Extinction rate of a population with splitting, hopping and drift

Each site of an infinite chain is empty (0) or holds a particle (1). Strings of adjacent sites change as follows:
1 → 0 at rate 1
010 → 101 at rate 0.5
10 → 01 and 01 → 10 at rate 0.5 each
01 → 10 at rate 1
Bound the gap α above the empty state: the supremum of the rates at which the mean particle number decays exponentially from every finite start.

Bounds are rounded outwards (lower ones down, upper ones up). Percentages come from the printed bounds.

Let [w] count the occurrences of a pattern w, with * for any site, and let a prime denote the expected rate of change. Empty sites can be eliminated, as in [10] = [1] − [11]. Then
[1]′ = −0.5[1] − [11] + 0.5[111]
[11]′ = −4[11] + 3[1*1] − [111] − 0.5[1*11] − 0.5[11*1] + [1111]
[1*1]′ = 0.5[1] + [11] − 7[1*1] + 1.5[111] + 3[1**1] − [1*11] + [11*1] − [1111] − 0.5[1**11] + 0.5[1*111] − 0.5[11**1] + 0.5[111*1]
[111]′ = −5[111] + [1*11] + 2[11*1] − [1111] − [11*11] + [11111]

Lower bounds. These equations need not close. It is enough to find a combination F, at least a multiple of the particle number, with F′ ≤ −γF in every finite configuration; then α ≥ γ.
- F = [1] has F′ = −0.5[1] − [11] + 0.5[111]. On the configurations 1, 11, 101, 111, 1001, 1011, 1101, 1111, −F′/F is 0.50, 1.00, 0.50, 1.00, 0.50, 0.83, 0.83, 1.00. In general −F′ − 0.5F = 0.5[11] + 0.5[011] ≥ 0, so α ≥ 0.5.
- F = 15[1] − 5[11] − 2[1*1] + 2[111] = 10[1] + 3[01] + 2[001] has F′ = −8.5[1] + 3[11] − [1*1] − 0.5[111] − 6[1**1] + 6.5[1*11] + 4.5[11*1] − 5[1111] + [1**11] − [1*111] + [11**1] − 2[11*11] − [111*1] + 2[11111]. On the configurations 1, 11, 101, 111, 1001, 1011, 1101, 1111, −F′/F is 0.57, 0.56, 0.64, 0.60, 0.77, 0.61, 0.66, 0.62. In general −F′ − 0.56F = 1.72[101] + 1.4[111] + 0.1[0100] + 4[1001] + 0.5[1010] + 1.4[1101] + [01001] + [10010] ≥ 0, so α ≥ 0.56.

Upper bounds. Ending the process once its particles span more than 3 sites only speeds the decay. The shapes 1, 11, 101, 111 then have the generator G = [[−1.5,0,0.5,0], [2,−4,2,0], [2,2,−7,0], [0,2,1,−5]]. The vector f = (15, 18, 11, 12) has −Gf = (17, 20, 11, 13) ≤ 1.14f, so α ≤ 1.14. Widths 2, 4, 6, 9, 12 with f optimized give 1.51, 0.920, 0.732, 0.643, 0.6183 (the last in 3 s).

An F with F′ ≥ −γF likewise gives α ≤ γ. Linear programs over the patterns up to each length, verified in integers, give:
length | α ≥ | α ≤ | seconds
1 | 0.500 | 1.00 | 0.2
2 | 0.500 | 0.924 | 0.2
3 | 0.579 | 0.793 | 0.2
4 | 0.599 | 0.721 | 0.2
5 | 0.605 | 0.676 | 0.3
6 | 0.607 | 0.651 | 0.6
8 | 0.6088 | 0.626 | 12

So 0.6088 ≤ α ≤ 0.6183, a width of 1.5% of the upper bound. Counts of single sites reach 81% of the upper bound.